Choosing moments to bound the energy of a C₂₀H₁₆ hydrocarbon with three hexagons in the Hubbard model

The molecule is C₂₀H₁₆, with the SMILES C(=Cc1ccccc1-c1ccccc1)c1ccccc1. Its 20 carbons, numbered in that order, have one π orbital each, and the 22 bonds are 1–2–…–14, 15–16–17–18–19–20, 1–15, 3–8, 9–14 and 15–20. The Hamiltonian is H = −t Σ hᵢⱼ + U Σ nᵢ↑nᵢ↓, where hᵢⱼ = Σσ (c†ᵢσ cⱼσ + h.c.) hops along a bond. Here t = 1 and U = 6, so energies are in units of t.

E₀ is the lowest energy of this finite lattice model with 20 π electrons. Which of 11 families of constraints raise a lower bound on it most?

Bounds are rounded outwards (lower ones down, upper ones up). Unless stated otherwise, gaps and percentages come from the printed numbers.

The Hückel levels are ±2.353, ±2.138, ±1.941, ±1.506, ±1.316, ±1.143, ±1 (twice), ±0.774 and ±0.467, so 20 free electrons close a shell below a gap of 0.934, at a total of −27.28. With the interaction, the best determinant found, which breaks spin symmetry with |n↑ − n↓| up to 0.89, gives E₀ ≤ −7.087, and a matrix-product state of bond dimension 200 gives E₀ ≤ −9.204. Their difference, 2.117, serves as the correlation energy.

A ground state makes the matrix ⟨A†B⟩ positive semidefinite for A, B in any list of operators, and has ⟨A†(Σnᵢ − 20)⟩ = 0, so the least ⟨H⟩ under these conditions is a lower bound. The first list has 1, cᵢσ, nᵢ, nᵢ↑nᵢ↓, cᵢ↑cᵢ↓, the spins Sᵢ and their adjoints. Averaging over spin rotations, particle–hole conjugation and the four permutations of the atoms that preserve H leaves 586 unknown moments, and the bound is −27.278, which up to rounding is no better than dropping the interaction. No state has the optimal moments found. They make atom 15 empty, single and double with probabilities p₀ = 0.000, p₁ = 1.000 and p₂ = 0.000, for which Cauchy–Schwarz limits √(⟨h₁,₁₅⟩² + ⟨h₁₅,₁₆⟩² + ⟨h₁₅,₂₀⟩²) to √(8p₁)(√p₀ + √p₂) = 0.00, yet they have √(0.867² + 1.201² + 1.201²) = 1.91.

At atom 3 the equations of motion are
  [c₃↑, H] = −c₂↑ − c₄↑ − c₈↑ + 6n₃↓c₃↑,
  [n₃↓c₃↑, H] = 6n₃↓c₃↑ − (n₃↓c₂↑ − S⁻₃c₂↓ + c†₂↓c₃↑c₃↓) − (n₃↓c₄↑ − S⁻₃c₄↓ + c†₄↓c₃↑c₃↓) − (n₃↓c₈↑ − S⁻₃c₈↓ + c†₈↓c₃↑c₃↓).
They suggest some of these 11 candidates, each taken together with adjoints, spin-rotated images and i ↔ j:
- Hubbard operators: nᵢ↓cᵢ↑ on the 20 atoms
- bond hops: c†ᵢσ cⱼσ′ on the 22 bonds
- bond pairs: cᵢσ cⱼσ′ on the 22 bonds
- spin-dressed electrons: Sᶻᵢcⱼ↑ + S⁻ᵢcⱼ↓ on the 22 bonds
- charge-dressed electrons: nᵢcⱼ↑ on the 22 bonds
- electron triples: cᵢ↑cᵢ↓cⱼ↑ on the 22 bonds
- assisted hops: Σσ (nᵢ,−σ − ½)c†ᵢσ cⱼσ on the 22 bonds
- distant spin dressings: Sᶻᵢcₖ↑ + S⁻ᵢcₖ↓ on the 28 pairs i, k two bonds apart
- distant hops: c†ᵢσ cₖσ′ on the 28 pairs i, k two bonds apart
- two-site density matrices: ρ ⪰ 0 on the 22 bonds
- three-site density matrices: ρ ⪰ 0 on the 28 connected triples

Each round tries every candidate left. The table gives the share of the remaining gap that it closes, and the best is kept. A row ends when its family is kept, and too large means over 3500 moments. Nothing tried in round 4 reaches 2%, so we stop there. Figures for sets whose bounds aren't printed use unrounded values.

candidate | round 1 | round 2 | round 3 | round 4
Hubbard operators | 88%
bond hops | 84% | 0% | 12% | too large
bond pairs | 59% | 0% | 0% | 0%
spin-dressed electrons | 0% | 50%
charge-dressed electrons | 71% | 20% | 2% | too large
electron triples | 0% | 0% | 0% | 0%
assisted hops | 52% | 0% | 0% | too large
distant spin dressings | 0% | 18% | 43%
distant hops | 0% | 0% | 22% | too large
two-site density matrices | 40% | 0% | 0% | 0%
three-site density matrices | 82% | 24% | 29% | too large

round | added | moments | largest block | seconds for the kept set | E₀ ≥ | gap/correlation energy
1 | Hubbard operators | 768 | 32 | 0.4 | −11.454 | 106%
2 | spin-dressed electrons | 1480 | 64 | 1.7 | −10.333 | 53%
3 | distant spin dressings | 3074 | 104 | 12 | −9.852 | 31%

The spin-dressed electrons work together with the Hubbard operators: they raise the bound by under 0.001 in round 1, but by 1.121 in round 2. Once the Hubbard operators are in, the gain from bond hops falls from 15.120 to under 0.001. Leaving one family out of the final set multiplies its gap by 28 (Hubbard operators), 2.8 (spin-dressed electrons) and 1.74 (distant spin dressings).

Here are some uncertified moments of the optima found, beside the symmetry-averaged trial state's. Spin correlations are left out where the energy needn't fix them yet.

moment | round 1 | round 2 | round 3 | trial state
⟨n₁↑n₁↓⟩ | 0.057 | 0.059 | 0.061 | 0.058
⟨n₂↑n₂↓⟩ | 0.057 | 0.059 | 0.061 | 0.059
⟨n₃↑n₃↓⟩ | 0.076 | 0.077 | 0.079 | 0.078
⟨n₄↑n₄↓⟩ | 0.058 | 0.061 | 0.064 | 0.063
⟨n₅↑n₅↓⟩ | 0.061 | 0.062 | 0.064 | 0.063
⟨n₆↑n₆↓⟩ | 0.061 | 0.062 | 0.064 | 0.063
⟨n₇↑n₇↓⟩ | 0.059 | 0.061 | 0.064 | 0.064
⟨h₁₂⟩ | 0.916 | 0.932 | 0.957 | 0.982
⟨h₁,₁₅⟩ | 0.803 | 0.703 | 0.664 | 0.541
⟨h₂₃⟩ | 0.812 | 0.714 | 0.680 | 0.549
⟨h₃₄⟩ | 0.832 | 0.810 | 0.793 | 0.782
⟨h₃₈⟩ | 0.766 | 0.743 | 0.740 | 0.753
⟨h₄₅⟩ | 0.912 | 0.871 | 0.881 | 0.831
⟨h₅₆⟩ | 0.895 | 0.847 | 0.818 | 0.808
⟨S₁·S₂⟩ | – | −0.527 | −0.504 | −0.542
⟨S₁·S₁₅⟩ | – | −0.338 | −0.255 | −0.180
⟨S₂·S₃⟩ | – | −0.346 | −0.264 | −0.185
⟨S₃·S₄⟩ | – | −0.410 | −0.331 | −0.346
⟨S₃·S₈⟩ | – | −0.359 | −0.275 | −0.314
⟨S₄·S₅⟩ | – | −0.460 | −0.411 | −0.395

With the multipliers checked in interval arithmetic, the families kept give −9.852 ≤ E₀ ≤ −9.204. For other values of U, here is the bracket with the first list and Hubbard operators, and the share of it that one more family closes. Families that would need 1800 moments or more in the original model are left out.

U | 1 | 2 | 4 | 8 | 16
E₀ ≤ | −22.606 | −18.610 | −12.706 | −7.129 | −3.695
E₀ ≥ | −22.835 | −19.381 | −14.554 | −9.350 | −5.231
bond hops | 0% | 0% | 0% | 0% | 0%
bond pairs | 0% | 0% | 0% | 0% | 0%
spin-dressed electrons | 51% | 54% | 51% | 51% | 54%
charge-dressed electrons | 24% | 23% | 21% | 19% | 16%
electron triples | 0% | 0% | 0% | 0% | 0%
distant spin dressings | 26% | 24% | 20% | 16% | 10%
two-site density matrices | 0% | 0% | 0% | 0% | 0%
three-site density matrices | 10% | 12% | 18% | 30% | 44%